An electron around a charged core in a ring: local-energy bounds

In effective atomic units, H = −½∇² − 1/r acts in the 2D continuum region 0.5 < r < 1, with ψ = 0 on both walls. States go as e^(imφ). Bound E, the lowest level with m = −2, from both sides. Levels are counted within that sector.

Bounds, including intermediate ones, are rounded outwards (lower ones down, upper ones up). Gaps and shortfalls come from the printed numbers.

Since −1/r ≥ −2, and the lowest level without it is at least 23.21, E ≥ 21.21. Removing the walls at r = 0.5 and 1 lowers every level, to the Coulomb level n = 2 + 1/2 = 5/2, so E ≥ −1²/(2·2.5²) = −0.08000. A share 0.059 of the kinetic energy holds −1/r above its level n = 5/2, −0.08/0.059. The other 0.941 sees the empty cavity, whose lowest level exceeds 23.21, so E ≥ 0.941·23.21 − 0.08/0.059 ≥ 20.48.

Put r = 0.5 + ½x and write the radial function as f(x). On 0 < x < 1,
  Hf = [−(2 + 4x + 2x²)f″ − (2 + 2x)f′ + (6 − 2x)f]/(1 + 2x + x²).
The boundary conditions are f(0) = 0 and f(1) = 0. If f > 0 inside, E lies between the extremes of the local energy e = Hf/f (Barta). For e to stay finite, f needs f″(0) = −f′(0) and f″(1) = −½f′(1).

For f = a₀ + a₁x + a₂x² + a₃x³ + a₄x⁴ that means a₀ = 0, a₁ + 2a₂ = 0, a₀ + a₁ + a₂ + a₃ + a₄ = 0 and a₁ + 6a₂ + 15a₃ + 28a₄ = 0, so f = 26x − 13x² − 32x³ + 19x⁴ = x(1 − x)(26 + 13x − 19x²). Then e = (644 + 1122x + 468x² + 38x³)/(26 + 65x + 33x² − 25x³ − 19x⁴), which is least near x = 0.43 and greatest at x = 1, so 21.17 ≤ E ≤ 28.4.

Degree 6 allows:
  f = x(1 − x)(16 + 8x − 8x² − 9x³ + 5x⁴) = 16x − 8x² − 16x³ − x⁴ + 14x⁵ − 5x⁶,
  f′ = 16 − 16x − 48x² − 4x³ + 70x⁴ − 30x⁵,
  f″ = −16 − 96x − 12x² + 280x³ − 150x⁴,
  (1 + 2x + x²)·Hf = 352x + 488x² − 296x³ − 902x⁴ + 46x⁵ + 302x⁶ + 10x⁷,
  e = (352 + 840x + 544x² − 358x³ − 312x⁴ − 10x⁵)/(16 + 40x + 24x² − 17x³ − 21x⁴ + x⁵ + 5x⁶).
Expand both polynomials in x^j(1 − x)^(6 − j):
j | numerator | denominator | ratio
0 | 352 | 16 | 22.00
1 | 2952 | 136 | 21.71
2 | 10024 | 464 | 21.60
3 | 17258 | 799 | 21.60
4 | 15558 | 712 | 21.85
5 | 6780 | 300 | 22.60
6 | 1056 | 48 | 22.00
The denominators are positive, so f has no other zero and e is a weighted mean of the ratios. Rows 3 and 5, rounded outwards, prove 21.59 ≤ E ≤ 22.60. Subdivision sharpens that to 21.69 ≤ E ≤ 22.21, with e least near x = 0.29.

Degree 8 does better:
  f = x(1 − x)(70 + 35x − 34x² − 47x³ + 29x⁴ + x⁵ − 2x⁶) = 70x − 35x² − 69x³ − 13x⁴ + 76x⁵ − 28x⁶ − 3x⁷ + 2x⁸,
  f′ = 70 − 70x − 207x² − 52x³ + 380x⁴ − 168x⁵ − 21x⁶ + 16x⁷,
  f″ = −70 − 414x − 156x² + 1520x³ − 840x⁴ − 126x⁵ + 112x⁶,
  (1 + 2x + x²)·Hf = 1528x + 2312x² − 1414x³ − 4684x⁴ + 630x⁵ + 2018x⁶ − 148x⁷ − 238x⁸ − 4x⁹,
  e = (1528 + 3840x + 2426x² − 2258x³ − 1628x⁴ + 390x⁵ + 242x⁶ + 4x⁷)/(70 + 175x + 106x² − 80x³ − 99x⁴ + 12x⁵ + 29x⁶ − 3x⁷ − 2x⁸).
Expand both polynomials in x^j(1 − x)^(8 − j):
j | numerator | denominator | ratio
0 | 1528 | 70 | 21.8286
1 | 16064 | 735 | 21.8558
2 | 72090 | 3291 | 21.9052
3 | 178506 | 8151 | 21.8999
4 | 264832 | 12116 | 21.8580
5 | 239786 | 10981 | 21.8364
6 | 128878 | 5896 | 21.8585
7 | 37516 | 1716 | 21.8625
8 | 4544 | 208 | 21.8462
Rows 0 and 2, rounded outwards, prove 21.8285 ≤ E ≤ 21.9052. Subdivision sharpens that to 21.8285 ≤ E ≤ 21.8805, with e least at x = 0.

The next level in the sector is Δ ≈ 59.4 higher. Polynomials fitted to flatten e about a numerical solution's energy, checked exactly, give:
degree | lower | upper | gap/Δ | seconds
6 | 21.66 | 22.08 | 0.0071 | 0.008
8 | 21.8615 | 21.8691 | 1.3e-4 | 0.01
10 | 21.86490 | 21.86549 | 9.9e-6 | 0.01
12 | 21.865174 | 21.865201 | 4.5e-7 | 0.02

At E ≈ 21.87 the eigenfunction's series begins x − 0.5x² − 0.989x³ − 0.172x⁴ + 1.10x⁵, and f/70 begins x − 0.5x² − 0.986x³ − 0.186x⁴ + 1.09x⁵. The printed f of degree 8 has ⟨r⟩ ≈ 0.7521, against 0.7521 for the eigenfunction (both uncertified). Its bounds are 8.8e-4 Δ apart, while its mean energy is only 2.0e-8 Δ above E (from unrounded values). The comparison bounds fall short of the best upper bound by 0.011 Δ (potential's minimum), 0.37 Δ (free atom) and 0.023 Δ (shared kinetic energy).

The sector's lowest level of H + gr² is concave in g, with slope ⟨r²⟩. Local-energy bounds put it above 22.43867 at g = 1, above 21.29108 at g = −1 and below 21.86519 at g = 0. The two chords give 0.57348 ≤ ⟨r²⟩ ≤ 0.57411.